Closing an energy window from both sides: 10 electrons in 8 orbitals of formaldonitrone with its C–H5 bond stretched to 1.65 Å

Formaldonitrone (CH₃NO, SMILES C=[NH+][O-]), with its C–H5 bond stretched from 1.07 to 1.65 Å. It lies in the xy plane. Bond lengths in Å: C–N 1.29; N–O 1.24; C–H4 1.08. We keep 10 electrons in 8 localized RHF/6-31G* orbitals, and freeze the other 14. Filled in the mean field: 1 = σ(C–H4), 2 = σ(C–H5), 3 = πz(C–N), 4 = p(O), 5 = pz(O). Empty: 6 = πz*(C–N–O), 7 = σ*(C–H5), 8 = σ*(C–H4).

H = Σ h_pq E_pq + ½ Σ (pq|rs)(E_pq E_rs − δ_qr E_ps), where E_pq = a_p†a_q + b_p†b_q, and a and b annihilate up and down electrons. Our bounds are for this finite model, defined by these rounded integrals, with h_pq = h_qp, (pq|rs) = (qp|rs) = (rs|pq) and all others zero. Repulsion integrals under 15 were replaced by their mean field. All energies are in millihartree.
h11 = −3817, h22 = −3176, h33 = −3665, h44 = −3827, h55 = −3815, h66 = −3443, h77 = −2869, h88 = −2835, h12 = −108, h14 = −7, h17 = −39, h18 = −348, h24 = 16, h27 = −550, h28 = −48, h35 = −96, h36 = −23, h47 = −62, h48 = −15, h56 = −80, h78 = −30
(11|11) = 713, (11|22) = 356, (11|33) = 375, (11|44) = 219, (11|55) = 236, (11|66) = 391, (11|77) = 373, (11|88) = 650, (22|22) = 537, (22|33) = 329, (22|44) = 177, (22|55) = 195, (22|66) = 332, (22|77) = 531, (22|88) = 350, (33|33) = 516, (33|44) = 301, (33|55) = 325, (33|66) = 487, (33|77) = 339, (33|88) = 366, (44|44) = 747, (44|55) = 630, (44|66) = 358, (44|77) = 185, (44|88) = 216, (55|55) = 653, (55|66) = 384, (55|77) = 203, (55|88) = 232, (66|66) = 495, (66|77) = 344, (66|88) = 378, (77|77) = 563, (77|88) = 366, (88|88) = 651
(12|12) = 16, (13|13) = 19, (16|16) = 28, (17|17) = 21, (18|18) = 153, (26|26) = 17, (27|27) = 165, (28|28) = 18, (35|35) = 23, (36|36) = 141, (45|45) = 33, (56|56) = 88, (67|67) = 15, (68|68) = 17, (78|78) = 19
(11|17) = −20, (11|18) = 21, (11|27) = 114, (11|28) = 35, (11|35) = −41, (11|36) = 99, (11|56) = −68, (22|12) = 28, (22|17) = 29, (22|18) = 71, (22|35) = −33, (22|36) = 70, (22|47) = −18, (22|56) = −60, (33|18) = 72, (33|27) = 93, (33|36) = −49, (33|56) = −67, (33|78) = −26, (44|27) = 35, (44|35) = 37, (44|36) = −62, (44|47) = 38, (44|48) = 15, (44|56) = 140, (55|18) = 20, (55|27) = 42, (55|35) = 37, (55|36) = −60, (55|47) = 29, (55|56) = 138, (66|18) = 78, (66|27) = 98, (66|36) = −36, (66|56) = −39, (66|78) = −20, (77|12) = 22, (77|17) = 24, (77|18) = 83, (77|28) = −15, (77|35) = −33, (77|36) = 72, (77|47) = −19, (77|56) = −61, (88|17) = −19, (88|27) = 113, (88|28) = 31, (88|35) = −37, (88|36) = 89, (88|56) = −63
(12|17) = 17, (12|18) = 21, (13|16) = 22, (13|68) = 15, (16|38) = 15, (16|68) = 19, (18|27) = 41, (18|28) = −17, (18|36) = 32, (18|56) = −24, (18|78) = −15, (26|67) = 15, (27|36) = 34, (27|56) = −24, (28|78) = 15, (35|36) = −53, (36|56) = −15

We want a narrow window on the energy E of the lowest singlet. Is the lower bound or the trial state more at fault? The variational 2-RDM (two-electron reduced density matrix) lower bound, or bootstrap, is a semidefinite program. Its unknowns are the one- and two-body moments (expectation values), and it minimizes ⟨H⟩ under conditions that the true state meets. The moments that it finds, the minimizer, need not be those of any state. They can be taken real, and averaged over spin rotations and the changes of orbitals' signs that leave H unchanged. We start with the sum rules ⟨N⟩ = 10, ⟨E_pq N⟩ = 10⟨E_pq⟩ and ⟨S²⟩ = 0, and with ⟨O†O⟩ ≥ 0 for every O that removes two electrons (the P condition), adds two (Q) or moves one (G). At each step we try further conditions, going on to larger ones, up to a limit, if none gains much. We shortlist them by their results, and from that list keep the cheapest that gains at least half as much as the best. We then try some larger trial states, and take the smallest that would gain more than that condition did. As if full CI were out of reach, we allow at most 999 coefficients.

For orbital 1, say, α1 = a1†a1, β1 = b1†b1, α1′ = 1 − α1, n1 = E11, m1 = 2 − n1, S1 is its spin, and z1 and s1 project on zero and single occupation. A configuration lists the number of electrons in each orbital. The upper bound comes from a cheap configuration-interaction (CI) trial state, here CI in the configurations 22222000, 20222020, 22022200, 02222002, 22220200, 21122110, 11222011 and 21221110, at −21121.702. Its main configurations, with their weights rounded down, are 22222000 93.1%, 20222020 2.9%, 22022200 2.3%, 02222002 0.56%, 22220200 0.49%, 21122110 0.15%. We start from the minimizer's likeliest configuration, and add others, now and later, in order of their gains in perturbation theory. Numbers are computed in floating point unless they are called proved. Proved bounds are rounded outwards. Unproved energies and gains can be off by 1 in their last digit, as we round them so that they add up. Working uses the printed numbers, an expectation value given without working uses the unrounded moments, and a 0 may be a small number rounded.

Step 1. P, Q and G give −21142.265, which leaves a gap of 20.563. We show a few of the moments, rounded, in units of 10⁻⁴. We mostly pick ones that differ a lot from the trial state's, or that a test below depends on.
moment | meaning | trial state | minimizer
m5 | holes in pz(O) | 112 | 383
n6 | electrons in πz*(C–N–O) | 599 | 1168
z1 | σ(C–H4) empty | 57 | 97
S1·S6 | spin correlation of σ(C–H4) and πz*(C–N–O) | 0 | 11
E53 | an electron from πz(C–N) to pz(O) | 14 | 428
E63² | a pair from πz(C–N) to πz*(C–N–O) | −2963 | −3504
E31E86 | electrons from σ(C–H4) to πz(C–N) and from πz*(C–N–O) to σ*(C–H4) | −13 | −340
Against the trial state, the minimizer changes the terms of H that move no electrons by +38.33. Among the others, it saves most on moving an electron from πz(C–N) to pz(O) (−10.86), then a pair from πz(C–N) to πz*(C–N–O) (−7.63), then a pair from pz(O) to πz*(C–N–O) (−6.49).
With K = n6 + n7 + n8 electrons excited, ⟨K(K − 1)⟩/⟨K⟩ would be 1 for double excitations alone. It is 1.00 in the trial state and 1.51 in the minimizer, whose excitations come in larger bunches.

Erdahl's T1 condition is ⟨O†O + OO†⟩ ≥ 0 for any sum O of products of three annihilators. The three-body terms cancel. T2 is like T1, but for products of a creator followed by two annihilators. The negative eigenvalues of the whole T1 matrix, over spin orbitals, add up to −1420 in those units, with most weight on products of the orbitals 168 (12%), 237 (6%), 368 (5%) and 277 (5%). Those of T2 add up to −8595, led by 6†27 (4%), 3†18 (3%), 2†27 (2%) and 6†36 (2%).

To find the numbered tests, we scan thousands of simple inequalities at the minimizer, and pick a few that it breaks, favouring short ones with a large estimated gain.

(1) The spin of πz*(C–N–O) can couple to σ(C–H4) only while that holds one electron, and S1·S6 is −¾ in a singlet and ¼ in a triplet. So S1·S6 ≤ ¼ s1.
⟨¼ s1 − S1·S6⟩ = ¼(16) − 11 = −7, which is impossible. The trial state gives 2.7. Mixing in 7/9.7 ≈ 72% of the trial state would repair it, so alone it can close at most that much of the gap.

(2) This tests the amplitude for moving two electrons from σ(C–H4) and πz*(C–N–O) to πz(C–N) and σ*(C–H4) with the T2 operators u = b1†a1a8, v = b3†a1a6 and w = b3†a3a8, writing (u,v) for ⟨u†v + vu†⟩.
(u,u) = ⟨α1β1′α8 + α1′β1α8′⟩ = ⟨α1′ − α1′β1′ − α1′α8 + β1′α8⟩ = 105 − 97 − 101 + 95 = 2
(v,v) = ⟨α1β3′α6 + α1′β3α6′⟩ = ⟨α1′ − α1′β3′ − α1′α6 + β3′α6⟩ = 105 − 33 − 44 + 388 = 416
(w,w) = ⟨α3β3′α8 + α3′β3α8′⟩ = ⟨α3′ − α3′β3′ − α3′α8 + β3′α8⟩ = 395 − 336 − 24 + 23 = 58
(u,v) = ⟨−a8†b3†b1a6⟩ = 86
(u,w) = ⟨−a1†b3†b1a3⟩ = −1
(v,w) = ⟨a3†a8†a6a1⟩ = −84
For O = 5u − v − w, (O,O) = 25(2) + 416 + 58 − 10(86) − 10(−1) + 2(−84) = −494, which is impossible. The trial state gives 292. So alone it can close at most 494/786 ≈ 63% of the gap.

T2′ extends T2 by letting each of its two squares add its own single annihilators, on any of the same orbitals, to O. Braces limit O to some orbitals. Three sets in braces give the orbitals for each of O's three factors. Doublet or quartet limits O to that spin.
A condition's cost is its number of Lagrange multipliers: one for an equation or inequality, and r(r + 1)/2 for each spin block with r rows, which makes 6304 for P, Q and G. Its least eigenvalue is that of its matrix at the current minimizer, in the moments' units, with a row for each distinct product of operators. Its gain is the rise in the bound when we add it and solve again.
To search for good orbitals for a type of condition, we estimate the gains of many choices, solve with up to three of the most promising, and list the best. Other candidates may just take the orbitals of a numbered test. In all we solve with 11 conditions, and list 7.
condition | cost | least eigenvalue | gain
(1) alone | 1 | – | 0.047
(2) alone | 1 | – | 0.623
(2) with any coefficients | 6 | −19 | 0.643
doublet T1 on {1,8}{3,6}{1,7,8} | 136 | −38 | 1.030
T1 on {1,3,6,8} | 220 | −34 | 0.831
quartet T2 on {1,3,6,8} | 300 | −24 | 1.281
T2′ on {1,3,8}†{1}{3,6,8} | 396 | −29 | 0.749
We keep (2) with any coefficients, and the gap falls to 19.920.

We can also lower the upper bound. The trial state has 11 coefficients, one for each spin-adapted configuration, and we try some with more.
trial state | coefficients | fall in energy
CI with a fixed number of electrons in each group of orbitals (2 in {1,8}, 2 in {2,7}, 2 in {3,6}, 2 in {4}, 2 in {5}) | 37 | −2.355
CI with no singly occupied orbital (DOCI) | 56 | −0.826
CISDT (up to three electrons moved from 22222000) | 466 | 9.836
CISDTQ (up to four electrons moved from 22222000) | 901 | 14.892
We move to CISDT (up to three electrons moved from 22222000), at −21131.538, and the gap falls to 10.084.

Step 2. The unit is now 10⁻⁵.
moment | meaning | trial state | minimizer
z2 | σ(C–H5) empty | 3055 | 3966
m2n6 | holes in σ(C–H5) times electrons in πz*(C–N–O) | 306 | 2965
n6n7 | electrons in πz*(C–N–O) times electrons in σ*(C–H5) | 268 | 3148
S2·S8 | spin correlation of σ(C–H5) and σ*(C–H4) | −14 | −75
E72² | a pair from σ(C–H5) to σ*(C–H5) | −33193 | −37464
⟨K(K − 1)⟩/⟨K⟩ is 1.51, against 1.00 in the trial state.

The negative eigenvalues of T1 add up to −13651, led by 168 (8%), 277 (6%), 128 (5%) and 366 (5%). Those of T2 add up to −87144, led by 6†27 (3%), 2†27 (2%), 6†36 (2%) and 3†18 (2%).

(3) W = 2 S2·S7 + S2·S8 vanishes unless σ(C–H5) has an unpaired electron. If only orbital 7 has one too, W ≥ −3/2, and if only 8 has, W ≥ −¾. If both have, W is ¾ in the quartet and −¾ ± ½√3 in the doublets. So, rounding down, W ≥ −(13/8) s2.
⟨(13/8) s2 + 2 S2·S7 + S2·S8⟩ = (13/8)(277) + 2(−252) + (−75) ≈ −129, which is impossible. The trial state gives 114.

(4) X = β2′ + α7 − α2′ takes integer values, so X(X − 1) ≥ 0.
⟨½X(X − 1)⟩ = ⟨α2′ − α2′β2′ − α2′α7 + β2′α7⟩ = 4104 − 3966 − 4052 + 3884 = −30, which is impossible. The trial state gives 26.6. So alone it can close at most 30/56.6 ≈ 53% of the gap.

We can ask that a few orbitals have a positive reduced density matrix, with only the electron numbers and spins that the other orbitals can complete. Its higher moments are new unknowns, shared with any other condition on those orbitals. A density matrix has a row for each allowed state. Higher moments are chosen to make the least eigenvalue as large as possible, even where kept conditions share them.
We solve with 13 conditions, and list 9.
condition | cost | least eigenvalue | gain
(4) alone | 1 | – | 0.014
(4) for every choice of orbitals | 56 | – | 0.014
density matrix of {2,7,8} | 105 | −17 | 0.264
quartet T2 on {1,3,6,8} | 300 | −204 | 0.638
(3) for every choice of orbitals | 336 | – | 0.018
T2′ on {1,2,8} | 606 | −217 | 0.415
doublet T1 on {7,8}{1,2,6}{1,2,5,6,7,8} | 903 | −261 | 1.459
T2′ on {1,6,8}†{1,8}{1,3,6} | 981 | −349 | 0.725
doublet T2 on {2,3,5,6}†{2,5}{2,6,7} | 990 | −357 | 0.233
We keep doublet T1 on {7,8}{1,2,6}{1,2,5,6,7,8}, and the gap falls to 8.625.

trial state | coefficients | fall in energy
the same CI with 20022220, 00222022 and 20220220 added | 469 | 2.921
the same CI with 20022220, 00222022, 20220220, 02022202, 20121220, 11022211, 02220202 and 10122121 added | 476 | 4.484
CI with at most two singly occupied orbitals | 476 | −1.934
CISDTQ (up to four electrons moved from 22222000) | 901 | 5.056
We move to the same CI with 20022220, 00222022 and 20220220 added, at −21134.459, and the gap falls to 5.704.

Step 3. The unit is now 10⁻⁴.
moment | meaning | trial state | minimizer
z1 | σ(C–H4) empty | 63 | 79
n6n7 | electrons in πz*(C–N–O) times electrons in σ*(C–H5) | 80 | 273
n6n8 | electrons in πz*(C–N–O) times electrons in σ*(C–H4) | 19 | 194
E81² | a pair from σ(C–H4) to σ*(C–H4) | −1496 | −1654
E31E86 | electrons from σ(C–H4) to πz(C–N) and from πz*(C–N–O) to σ*(C–H4) | −196 | −277
Against the trial state, the minimizer changes the terms of H that move no electrons by +14.30. Among the others, it saves most on moving a pair from σ(C–H4) to σ*(C–H4) (−2.42), then a pair from πz(C–N) to πz*(C–N–O) (−2.17), then two electrons from σ(C–H5) and πz(C–N) to πz*(C–N–O) and σ*(C–H5) (−2.08).
⟨K(K − 1)⟩/⟨K⟩ is 1.41, against 1.06 in the trial state.

The negative eigenvalues of T1 add up to −806, led by 366 (6%), 356 (5%), 168 (5%) and 138 (5%). Those of T2 add up to −5582, led by 6†36 (2%), 3†57 (2%), 6†27 (2%) and 3†58 (2%).

(5) This tests the amplitude for moving two electrons from σ(C–H4) and πz*(C–N–O) to πz(C–N) and σ*(C–H4) with the T2 operators u = b1†a1a8, v = b3†a1a6 and w = b2†a1a7.
(u,u) = ⟨α1β1′α8 + α1′β1α8′⟩ = ⟨α1′ − α1′β1′ − α1′α8 + β1′α8⟩ = 98 − 79 − 90 + 81 = 10
(v,v) = ⟨α1β3′α6 + α1′β3α6′⟩ = ⟨α1′ − α1′β3′ − α1′α6 + β3′α6⟩ = 98 − 26 − 41 + 379 = 410
(w,w) = ⟨α1β2′α7 + α1′β2α7′⟩ = ⟨α1′ − α1′β2′ − α1′α7 + β2′α7⟩ = 98 − 14 − 21 + 384 = 447
(u,v) = ⟨−a8†b3†b1a6⟩ = 63
(u,w) = ⟨−a8†b2†b1a7⟩ = −32
(v,w) = ⟨−a7†b3†b2a6⟩ = 17
For O = 19u − 3v + w, (O,O) = 361(10) + 9(410) + 447 − 114(63) + 38(−32) − 6(17) = −753, which is impossible. The trial state gives 1858.

We solve with 16 conditions, and list 9. From a long list like this one we also drop some at random, but never the best of all.
condition | cost | least eigenvalue | gain
(5) with any coefficients | 6 | −2.3 | 0.051
T2 on {1,2,3}†{1}{6,7,8} | 216 | −3.0 | 0.058
T1 on {1,2,7,8} | 220 | −6.3 | 0.158
doublet T2 on {3,5,6}†{1,8}{3,5,6} | 666 | −29 | 0.517
T2′ on {1,6,8}†{1,8}{1,3,6} | 981 | −18 | 0.227
T2′ on {3,5,6}†{1,8}{3,5,6} | 1252 | −35 | 0.556
density matrices of {1,3,5,6} and {1,3,6,8} | 1804 | −0.77 | 1.161
T1 on {1,2,3,5,6,8} | 2695 | −27 | 0.683
T2′ on {1,3,6,8}†{1,8}{1,3,5,6,8} | 3181 | −39 | 0.661
We keep the density matrices of {1,3,5,6} and {1,3,6,8}, and the gap falls to 4.543.

trial state | coefficients | fall in energy
the same CI with 20121220, 02022202 and 02220202 added | 472 | 1.307
the same CI with 20121220, 02022202, 02220202, 10122121, 11022211, 10221121, 02121202 and 11121211 added | 484 | 1.890
CISDTQ (up to four electrons moved from 22222000) | 901 | 2.135
We move to the same CI with 20121220, 02022202 and 02220202 added, at −21135.766, and the gap falls to 3.236.

Step 4.
moment | meaning | trial state | minimizer
z2 | σ(C–H5) empty | 359 | 382
m2n6 | holes in σ(C–H5) times electrons in πz*(C–N–O) | 110 | 289
n6n7 | electrons in πz*(C–N–O) times electrons in σ*(C–H5) | 107 | 291
E62E76 | electrons from σ(C–H5) to πz*(C–N–O) and from πz*(C–N–O) to σ*(C–H5) | 20 | −18
E72E63 | electrons from σ(C–H5) to σ*(C–H5) and from πz(C–N) to πz*(C–N–O) | −706 | −916
⟨K(K − 1)⟩/⟨K⟩ is 1.33, against 1.10 in the trial state.

The negative eigenvalues of T1 add up to −429, led by 277 (9%), 267 (7%), 257 (7%) and 237 (6%). Those of T2 add up to −3110, led by 2†57 (4%), 2†27 (4%), 6†27 (4%) and 3†27 (3%).

(6) This tests the amplitude for moving an electron from σ(C–H5) to σ*(C–H5) with the T2 operators u = b2†a2a7, v = b6†a2a6 and w = b6†a6a7.
(u,u) = ⟨α2β2′α7 + α2′β2α7′⟩ = ⟨α2′ − α2′β2′ − α2′α7 + β2′α7⟩ = 403 − 382 − 396 + 377 = 2
(v,v) = ⟨α2α6β6′ + α2′α6′β6⟩ = ⟨α6 − α2′α6 + α2′β6 − α6β6⟩ = 572 − 71 + 73 − 536 = 38
(w,w) = ⟨α6β6′α7 + α6′β6α7′⟩ = ⟨β6 − α6β6 + α6α7 − β6α7⟩ = 572 − 536 + 71 − 75 = 32
(u,v) = ⟨−a7†b6†b2a6⟩ = 18
(u,w) = ⟨−a2†b6†b2a6⟩ = 2
(v,w) = ⟨−a7†a2α6 + a7†a2β6⟩ = −(−9) + (−27) = −18
For O = 5u − 2v − w, (O,O) = 25(2) + 4(38) + 32 − 20(18) − 10(2) + 4(−18) = −218, which is impossible. The trial state gives 205.

We solve with 17 conditions, and list 9.
condition | cost | least eigenvalue | gain
(6) with any coefficients | 6 | −7.7 | 0.038
T2 on {2,6,7} | 423 | −8.4 | 0.075
doublet T2 on {2,3,6,7}†{2,7}{5,6,7} | 990 | −18 | 0.088
T1 on {1,2,3,6,7,8} | 2695 | −11 | 0.419
T1 on {1,2,3,5,6,8} | 2695 | −9.1 | 0.183
doublet T1 on {1,3,6,7}{2,3,5,7,8}{1,2,5,6,7,8} | 5253 | −25 | 0.634
T1 on {1,2,3,5,6,7,8} | 6958 | −28 | 0.841
T2 on {2,3,5,6,7} | 9150 | −39 | 0.409
T2′ on {1,2,6,7,8} | 10455 | −28 | 0.839
We keep doublet T1 on {1,3,6,7}{2,3,5,7,8}{1,2,5,6,7,8}, and the gap falls to 2.602.

trial state | coefficients | fall in energy
the same CI with 02121202, 10122121 and 11022211 added | 477 | 0.429
the same CI with 02121202, 10122121, 11022211, 10221121, 11121211, 01122112, 01221112 and 00022222 added | 489 | 0.695
CISDTQ (up to four electrons moved from 22222000) | 901 | 0.828
We move to the same CI with 02121202, 10122121, 11022211, 10221121, 11121211, 01122112, 01221112 and 00022222 added, at −21136.461, and the gap falls to 1.907.

Step 5.
moment | meaning | trial state | minimizer
m2m5 | holes in σ(C–H5) times holes in pz(O) | 38 | 129
m5n7 | holes in pz(O) times electrons in σ*(C–H5) | 39 | 125
n6n7 | electrons in πz*(C–N–O) times electrons in σ*(C–H5) | 112 | 183
E72² | a pair from σ(C–H5) to σ*(C–H5) | −3699 | −3740
E72E63 | electrons from σ(C–H5) to σ*(C–H5) and from πz(C–N) to πz*(C–N–O) | −741 | −874
Against the trial state, the minimizer changes the terms of H that move no electrons by +5.00. Among the others, it saves most on moving two electrons from σ(C–H5) and πz(C–N) to πz*(C–N–O) and σ*(C–H5) (−0.90), then a pair from σ(C–H5) to σ*(C–H5) (−0.67), then a pair from pz(O) to πz*(C–N–O) (−0.67).

The negative eigenvalues of T1 add up to −96, led by 267 (9%), 577 (9%), 278 (8%) and 277 (7%). Those of T2 add up to −1395, led by 2†57 (4%), 2†27 (4%), 5†23 (4%) and 3†57 (4%).

We solve with 6 conditions, and list 4.
condition | cost | least eigenvalue | gain
T2′ on {2,3,5,6,7}†{2,7}{2,3,5,6} | 4285 | −17 | 0.065
T1 on {1,2,3,5,6,7,8} | 6958 | −12 | 0.207
quartet T2 on {1,2,3,5,6,7,8} | 10878 | −16 | 0.509
doublet T1 | 14196 | −13 | 0.290
We keep quartet T2 on {1,2,3,5,6,7,8}, and the gap falls to 1.398.

trial state | coefficients | fall in energy
the same CI with 11220211, 11022202 and 00222220 added | 493 | 0.070
the same CI with 11220211, 11022202, 00222220, 10220221, 20022211, 11022220, 00121222 and 20220211 added | 498 | 0.137
CISDTQ (up to four electrons moved from 22222000) | 901 | 0.133
The condition gained more, so the trial state stays.

We stop here, at our limit of five steps.

These five additions cost 18844. Leaving out each addition in turn would lose 0.000, 0.004, 0.067, 0.117 and 0.509. So (2) with any coefficients could now be dropped. For comparison, with the last trial state, P, Q and G would leave 1.949 with all of T1 at a cost of 15792, or 0.364 with all of T2′ at a cost of 164856.

For the conditions that we kept, the Lagrange multipliers write H as a constant plus terms with nonnegative expectation values (a sum-of-squares certificate, too long to print). Rounding them and the trial state, checking in exact arithmetic and rounding the result outwards proves −21137.860 ≤ E ≤ −21136.460.
Evaluating the certificate in the trial state shows where the remaining gap is, rounded so as to add up: 0.024 in P, 0.138 in Q, 0.747 in G, 0.022 in doublet T1 on {7,8}{1,2,6}{1,2,5,6,7,8}, 0.080 in the density matrices of {1,3,5,6} and {1,3,6,8}, 0.116 in doublet T1 on {1,3,6,7}{2,3,5,7,8}{1,2,5,6,7,8} and 0.271 in quartet T2 on {1,2,3,5,6,7,8}. The other condition has under 0.001. Full CI, which is affordable here, gives −21136.687, so 0.226 of the gap is the trial state's own error.